Covering a molecule with small reduced density matrices: one C=C bond and one C–H σ bond of the molecule C=C1CC1Cl with its C1–C2 bond stretched to 2.25 Å

The molecule C₄H₅Cl (SMILES C=C1CC1Cl, with its heavy atoms numbered from the left), with its C1–C2 bond stretched from 1.31 to 2.25 Å. Bond lengths in Å: C1–H7 1.08. We keep 6 electrons in 6 localized RHF/6-31G* orbitals, and freeze the other 40. Filled in the mean field: 1 = σ(C1–H7), 2 = σ(C1–C2), 3 = π(C1–C2). Empty: 4 = π*(C1–C2), 5 = σ*(C1–C2), 6 = σ*(C1–H7).

H = Σ h_pq E_pq + ½ Σ (pq|rs)(E_pq E_rs − δ_qr E_ps), where E_pq = a_p†a_q + b_p†b_q, and a and b annihilate up and down electrons. Our bounds are for this finite model, defined by these rounded integrals, with h_pq = h_qp, (pq|rs) = (qp|rs) = (rs|pq) and all others zero. Repulsion integrals under 8 were replaced by their mean field. All energies are in millihartree.
h11 = −2740, h22 = −2311, h33 = −2145, h44 = −1785, h55 = −2275, h66 = −1798, h12 = −52, h13 = −2, h15 = −30, h16 = −253, h25 = −171, h26 = −22, h34 = −174, h45 = 1, h46 = 1, h56 = −134
(11|11) = 696, (11|22) = 273, (11|33) = 425, (11|44) = 246, (11|55) = 454, (11|66) = 641, (22|22) = 572, (22|33) = 331, (22|44) = 477, (22|55) = 431, (22|66) = 268, (33|33) = 440, (33|44) = 308, (33|55) = 448, (33|66) = 404, (44|44) = 520, (44|55) = 359, (44|66) = 240, (55|55) = 576, (55|66) = 440, (66|66) = 645
(12|12) = 8, (13|13) = 40, (14|14) = 9, (15|15) = 39, (16|16) = 154, (23|23) = 22, (24|24) = 59, (25|25) = 102, (26|26) = 8, (34|34) = 86, (35|35) = 25, (36|36) = 22, (45|45) = 19, (56|56) = 29
(11|12) = −13, (11|15) = −19, (11|16) = 17, (11|25) = 86, (11|26) = 29, (11|34) = 106, (22|12) = 14, (22|15) = 29, (22|16) = 45, (22|25) = −92, (22|26) = −20, (22|34) = −64, (22|56) = 20, (33|12) = 8, (33|16) = 85, (33|25) = 58, (33|34) = 81, (44|15) = 15, (44|16) = 39, (44|25) = −90, (44|26) = −17, (44|34) = −86, (44|56) = 12, (55|12) = 15, (55|15) = 19, (55|16) = 109, (55|25) = 64, (55|34) = 63, (66|12) = −13, (66|15) = −13, (66|16) = −19, (66|25) = 82, (66|26) = 29, (66|34) = 99, (66|56) = −8
(12|15) = 15, (12|16) = 16, (12|56) = 10, (13|14) = 19, (13|23) = 9, (13|35) = 9, (13|36) = 25, (13|46) = 13, (14|36) = 12, (15|16) = 10, (15|56) = 28, (16|25) = 29, (16|26) = −9, (16|34) = 31, (23|24) = −26, (23|35) = 9, (23|45) = 18, (24|35) = 10, (24|45) = −27, (25|26) = 13, (25|34) = 73, (26|34) = 10, (26|56) = 8, (34|56) = −11, (36|46) = 11

We want to raise a lower bound on the energy E of the lowest singlet by treating small clusters of orbitals exactly. Which clusters should they be, and how much does it matter that they agree where they overlap? The variational 2-RDM (two-electron reduced density matrix) lower bound, or bootstrap, is a semidefinite program. Its unknowns are the one- and two-body moments (expectation values), and it minimizes ⟨H⟩ under conditions that the true state meets. The moments that it finds, the minimizer, need not be those of any state. They can be taken real, and averaged over spin rotations. We start with the sum rules ⟨N⟩ = 6, ⟨E_pq N⟩ = 6⟨E_pq⟩ and ⟨S²⟩ = 0, and with ⟨O†O⟩ ≥ 0 for every O that removes two electrons (the P condition), adds two (Q) or moves one (G). At each step we try several further conditions, and keep the cheapest that gains at least three quarters as much as the best.

For orbital 1, say, α1 = a1†a1, β1 = b1†b1, α1′ = 1 − α1, n1 = E11, m1 = 2 − n1, S1 is its spin, and z1 and s1 project on zero and single occupation. A configuration lists the number of electrons in each orbital. The upper bound comes from a trial state, here the lowest singlet eigenvector, at −8820.429. Its main configurations, with their weights rounded down, are 222000 61.5%, 221100 15.0%, 211110 10.9%, 220200 4.5%, 212010 3.3%, 202020 0.75%. Numbers are computed in floating point unless they are called proved. Proved bounds are rounded outwards. Unproved energies and gains can be off by 1 in their last digit, as we round them so that they add up. Working uses the printed numbers, an expectation value given without working uses the unrounded moments, and a 0 may be a small number rounded.

Step 1. P, Q and G give −8833.322, which leaves a gap of 12.893. We show a few of the moments, rounded, in units of 10⁻⁴. We mostly pick ones that differ a lot from the trial state's, or that a test below depends on.
moment | meaning | trial state | minimizer
z1 | σ(C1–H7) empty | 78 | 125
m1n5 | holes in σ(C1–H7) times electrons in σ*(C1–C2) | 78 | 303
m1n6 | holes in σ(C1–H7) times electrons in σ*(C1–H7) | 337 | 496
S1·S4 | spin correlation of σ(C1–H7) and π*(C1–C2) | −10 | −34
S2·S4 | spin correlation of σ(C1–C2) and π*(C1–C2) | 286 | 367
E61² | a pair from σ(C1–H7) to σ*(C1–H7) | −1689 | −1967
E52E43 | electrons from σ(C1–C2) to σ*(C1–C2) and from π(C1–C2) to π*(C1–C2) | −4108 | −4644
Against the trial state, the minimizer changes the terms of H that move no electrons by +6.97. Among the others, it saves most on moving two electrons from σ(C1–C2) and π(C1–C2) to π*(C1–C2) and σ*(C1–C2) (−7.05), then a pair from σ(C1–H7) to σ*(C1–H7) (−4.28), then a pair from σ(C1–C2) to σ*(C1–C2) (−2.98).
With K = n4 + n5 + n6 electrons excited, ⟨K(K − 1)⟩/⟨K⟩ would be 1 for double excitations alone. It is 0.83 in the trial state and 1.02 in the minimizer, whose excitations come in larger bunches.

Erdahl's T1 condition is ⟨O†O + OO†⟩ ≥ 0 for any sum O of products of three annihilators. The three-body terms cancel. T2 is like T1, but for products of a creator followed by two annihilators. The negative eigenvalues of the whole T1 matrix, over spin orbitals, add up to −3168 in those units, with most weight on products of the orbitals 245 (11%), 234 (11%), 156 (9%) and 136 (8%). Those of T2 add up to −14870, led by 3†25 (4%), 5†34 (4%), 3†24 (4%) and 4†34 (4%).

To find the numbered tests, we scan thousands of simple inequalities at the minimizer, and pick a few that it breaks, favouring short ones with a large estimated gain.

(1) X = β5 + α6 − α1′ takes integer values, so X(X − 1) ≥ 0.
⟨½X(X − 1)⟩ = ⟨α1′ − α1′β5 − α1′α6 + β5α6⟩ = 135 − 82 − 124 + 44 = −27, which is impossible. The trial state gives 22.1.

(2) The spin of σ(C1–H7) can't pair fully with π(C1–C2) and π*(C1–C2) at once. They have spin j ≤ 1, and its product with a spin ½ is at least −(j + 1)/2. So S1·(S3 + S4) ≥ −s1.
⟨s1 + S1·S3 + S1·S4⟩ = 21 + (−19) + (−34) = −32, which is impossible. The trial state gives 29.7.

We can ask that a few orbitals have a positive reduced density matrix, with only the electron numbers and spins that the other orbitals can complete. Its higher moments are new unknowns, shared with any other condition on those orbitals.
A condition's cost is its number of Lagrange multipliers: one for an equation or inequality, and r(r + 1)/2 for each spin block with r rows, which makes 2034 for P, Q and G. Its least eigenvalue is that of its matrix at the current minimizer, in the moments' units, with a row for each distinct product of operators. Its gain is the rise in the bound when we add it and solve again. A density matrix has a row for each allowed state. Higher moments are chosen to make the least eigenvalue as large as possible, even where kept conditions share them.
We rank the small sets of orbitals by an estimate of their gain, and try the leading ones and a few others. Once we have kept two sets of four orbitals, we rank only sets of three, and try a set of four only if a test points to it or it was a runner-up in the last step.
condition | cost | least eigenvalue | gain
density matrix of {1,3,4} | 105 | −1.7 | 0.308
density matrix of {1,5,6} | 105 | −3.2 | 0.959
density matrix of {2,3,4} | 105 | −14 | 2.614
density matrix of {2,3,5} | 105 | −8.4 | 1.033
density matrix of {2,4,5} | 105 | −9.7 | 1.187
density matrix of {1,2,3,4} | 860 | −5.0 | 3.733
density matrix of {2,3,4,5} | 860 | −6.1 | 4.777
We keep the density matrix of {2,3,4,5}, and the gap falls to 8.116.

T2′ extends T2 by letting each of its two squares add its own single annihilators, on any of the same orbitals, to O. Braces limit O to some orbitals. Doublet or quartet limits O to that spin. An independent density matrix keeps its higher moments to itself, which matters only if it has two or more orbitals in common with another. Three-positivity is ⟨O†O⟩ ≥ 0 for every O with terms of degree one and three, with the three-body moments as new unknowns.
How much of that density matrix was needed? Each of these follows from it, and is tried in its place.
condition | cost | least eigenvalue | gain | part of its gain
T1 on {2,3,4,5} | 220 | −195 | 3.668 | 77%
quartet T2 on {2,3,4,5} | 300 | −161 | 3.275 | 69%
density matrices of {2,3,4}, {2,3,5}, {2,4,5} and {3,4,5} | 420 | −14 | 3.638 | 76%
independent density matrices of {2,3,4}, {2,3,5}, {2,4,5} and {3,4,5} | 420 | – | 3.284 | 69%
T2′ on {2,3,4,5} | 2928 | −295 | 4.097 | 86%
T1 on {2,3,4,5} plus T2′ on {2,3,4,5} | 3148 | – | 4.329 | 91%
three-positivity on {2,3,4,5} | 5732 | −190 | 4.698 | 98%

Step 2.
moment | meaning | trial state | minimizer
z1 | σ(C1–H7) empty | 78 | 124
m1m2 | holes in σ(C1–H7) times holes in σ(C1–C2) | 53 | 264
m1n5 | holes in σ(C1–H7) times electrons in σ*(C1–C2) | 78 | 267
E61² | a pair from σ(C1–H7) to σ*(C1–H7) | −1689 | −1957
E51m3 | an electron from σ(C1–H7) to σ*(C1–C2), times holes in π(C1–C2) | −293 | −619

(3) This tests the amplitude for moving an electron from σ(C1–H7) to σ*(C1–C2) with the T2 operators u = b1†a1a3, v = b1†a1a4 and w = b1†a3a5, writing (u,v) for ⟨u†v + vu†⟩.
(u,u) = ⟨α1β1′α3 + α1′β1α3′⟩ = ⟨β1′ − α1′β1′ + α1′α3′ − β1′α3′⟩ = 140 − 124 + 53 − 62 = 7
(v,v) = ⟨α1β1′α4 + α1′β1α4′⟩ = ⟨α1′ − α1′β1′ − α1′α4 + β1′α4⟩ = 140 − 124 − 69 + 65 = 12
(w,w) = ⟨β1′α3α5 + β1α3′α5′⟩ = ⟨α3′ − β1′α3′ + β1′α5 − α3′α5⟩ = 2021 − 62 + 66 − 336 = 1689
(u,v) = ⟨−a4†a3α1′ + a4†a3β1′⟩ = −(−6) + 5 = 11
(u,w) = ⟨−a5†a1β1′ + a5†a1α3′⟩ = −6 + (−169) = −175
(v,w) = ⟨a3†a5†a4a1⟩ = 85
For O = 8u − 5v + w, (O,O) = 64(7) + 25(12) + 1689 − 80(11) + 16(−175) − 10(85) = −2093, which is impossible. The trial state gives 1543.

condition | cost | least eigenvalue | gain if independent | gain
density matrix of {1,2,6} | 105 | −3.2 | – | 0.766
density matrix of {1,5,6} | 105 | −1.8 | – | 0.456
density matrix of {2,5,6} | 105 | −3.7 | 0.415 | 1.003
density matrix of {3,5,6} | 105 | −0.38 | 0.007 | 0.009
density matrix of {1,2,3,4} | 860 | −1.9 | 0.687 | 0.790
density matrix of {1,2,5,6} | 860 | −2.6 | 4.074 | 4.258
density matrix of {1,3,4,5} | 860 | −1.5 | 0.855 | 1.102
density matrix of {1,3,5,6} | 860 | −1.6 | 3.159 | 3.185
We keep the density matrix of {1,2,5,6}, and the gap falls to 3.858.

Step 3.
moment | meaning | trial state | minimizer
m1m3 | holes in σ(C1–H7) times holes in π(C1–C2) | 108 | 210
m3n6 | holes in π(C1–C2) times electrons in σ*(C1–H7) | 150 | 263
n4n6 | electrons in π*(C1–C2) times electrons in σ*(C1–H7) | 141 | 234
E61² | a pair from σ(C1–H7) to σ*(C1–H7) | −1689 | −1790
E52E43 | electrons from σ(C1–C2) to σ*(C1–C2) and from π(C1–C2) to π*(C1–C2) | −4108 | −4295

The negative eigenvalues of T1 add up to −893, led by 136 (14%), 146 (10%), 245 (9%) and 234 (7%). Those of T2 add up to −3977, led by 3†16 (5%), 4†16 (4%), 1†13 (4%) and 1†14 (4%).

condition | cost | least eigenvalue | gain if independent | gain
density matrix of {1,2,3} | 105 | 0.56 | 0.000 | 0.000
density matrix of {1,2,4} | 105 | 0.81 | 0.000 | 0.000
density matrix of {1,3,6} | 105 | −2.0 | 0.218 | 0.355
density matrix of {2,4,6} | 105 | 0.96 | 0.000 | 0.000
density matrix of {1,3,5,6} | 860 | −0.86 | 1.066 | 1.331
We keep the density matrix of {1,3,5,6}, and the gap falls to 2.527.

In one more step we solve with 4 conditions, but the one that we would keep narrows the gap by under 1%. We stop without it.

These three additions cost 2580. Leaving out each addition in turn would lose 5.525, 2.404 and 1.331. For comparison, P, Q and G would leave 6.631 with the density matrices of all triples at a cost of 2100, or 3.536 with all of T1 at a cost of 2695, or 0.885 with all of T2′ at a cost of 30201.

For the conditions that we kept, the Lagrange multipliers write H as a constant plus terms with nonnegative expectation values (a sum-of-squares certificate, too long to print). Rounding them and the trial state, checking in exact arithmetic and rounding the result outwards proves −8822.957 ≤ E ≤ −8820.428.
Evaluating the certificate in the trial state shows where the remaining gap is, rounded so as to add up: 0.097 in P, 0.277 in Q, 1.100 in G, 0.667 in the density matrix of {2,3,4,5}, 0.176 in the density matrix of {1,2,5,6} and 0.210 in the density matrix of {1,3,5,6}.